The magnetization curve of the spin-1 Heisenberg ladder with unequal diagonals

Each cell n ∈ ℤ has spins aₙ and bₙ of length 1 (ħ = 1), and

H = H₀ − h Sᶻ_total, with H₀ = Σₙ [aₙ·aₙ₊₁ + bₙ·bₙ₊₁ + 0.75 aₙ·bₙ + 0.25 aₙ·bₙ₊₁ + 0.5 bₙ·aₙ₊₁].

Bound M, the ground state's Sᶻ per cell, for h ≥ 0.

Bounds on energies, M and h are rounded outwards (lower ones down, upper ones up). Widths come from the printed bounds.

Let e(h) be the ground-state energy per cell. At h = 4, the translates of

K = a₁·a₂ + b₁·b₂ + 0.375 a₁·b₁ + 0.375 a₂·b₂ + 0.25 a₁·b₂ + 0.5 b₁·a₂ − 1.9 aᶻ₁ − 2.1 aᶻ₂ − 2.1 bᶻ₁ − 1.9 bᶻ₂

add up to H. The lowest sectors of K begin at −5.024 for total Sᶻ = 1 (16 states), −5.635 for 2 (10), −5.268 for 3 (4) and −4.5 for 4 (1). So e(4) ≥ −5.635.

Below, L ≤ e comes in the same way from clusters of up to seven spins, with optimized weights. These are separate certificates, which are not printed, and L(4) = −5.28 improves on the bound from K. A matrix-product state with ⟨H₀⟩ ≤ ε and magnetization m (both rounded safely) gives e ≤ U = ε − hm, rounded up. Reversing all spins shows that M ≥ 0 for h > 0. A ground state at h is a trial state at h′, so (h′ − h)M ≤ U(h) − L(h′), and the best h′ on each side gives the last column. A cluster certificate proves M = 2 for h > 5.517.

h | ε | m | U | L | proved M
0 | −2.84 | 0 | −2.84 | −3.025 | within ±0.31
0.5 | −2.8105 | 0.0801 | −2.8505 | −3.053 | 0 to 0.46
1 | −2.694 | 0.2352 | −2.9292 | −3.141 | 0 to 0.62
1.5 | −2.4944 | 0.3948 | −3.0866 | −3.302 | 0.04 to 0.77
2 | −2.2075 | 0.5586 | −3.3247 | −3.55 | 0.18 to 0.92
2.5 | −1.8244 | 0.7287 | −3.6461 | −3.85 | 0.34 to 1.05
3 | −1.3354 | 0.9064 | −4.0546 | −4.242 | 0.50 to 1.23
3.5 | −0.7359 | 1.0908 | −4.5537 | −4.695 | 0.70 to 1.42
4 | −0.0371 | 1.2772 | −5.1459 | −5.28 | 0.90 to 1.53
4.5 | 0.7482 | 1.462 | −5.8308 | −5.967 | 1.13 to 1.68
5 | 1.6774 | 1.6574 | −6.6096 | −6.675 | 1.32 to 1.80
5.5 | 3.5001 | 2 | −7.4999 | −7.5047 | 1.64 to 2
6 | 3.5 | 2 | −8.5 | −8.5 | 2

The trial magnetization rises at every step of this grid until it saturates.

At h = 3, the rows 2 and 4 give (−3.55 + 4.0546)/1 ≤ M ≤ (−4.0546 + 5.28)/1. That interval depends on the cluster (a run of sites in the order a₁, b₁, a₂, …) as follows.

best of up to three clusters of each length, by the sum of both L | L(2) | L(4) | M(3) | width, as a part of saturation | time
a₁…b₂ | −4.02 | −5.635 | 0.03 to 1.59 | 78% | 0.08 s
a₁…a₃ | −3.878 | −5.507 | 0.17 to 1.46 | 65% | 0.2 s
a₁…b₃ | −3.616 | −5.343 | 0.43 to 1.29 | 43% | 0.6 s
first table (up to 7 spins) | −3.55 | −5.28 | 0.50 to 1.23 | 37% | 2 s

The rounded table can't prove an exactly flat plateau, but it limits how wide one can be. A state of magnetization M has ⟨H₀⟩ ≥ L + hM for every row of the first table. To be a ground state it must lie at or below every trial energy, which is possible only between the fields listed here for chosen values of M.

M | ⟨H₀⟩ ≥ | lowest h | highest h
0 | −3.025 | 0 | (−2.4944 + 3.025)/0.3948 ≤ 1.35
1 | −1.195 | (−1.195 + 1.8244)/(1 − 0.7287) ≥ 2.31 | (−0.0371 + 1.195)/(1.2772 − 1) ≤ 4.18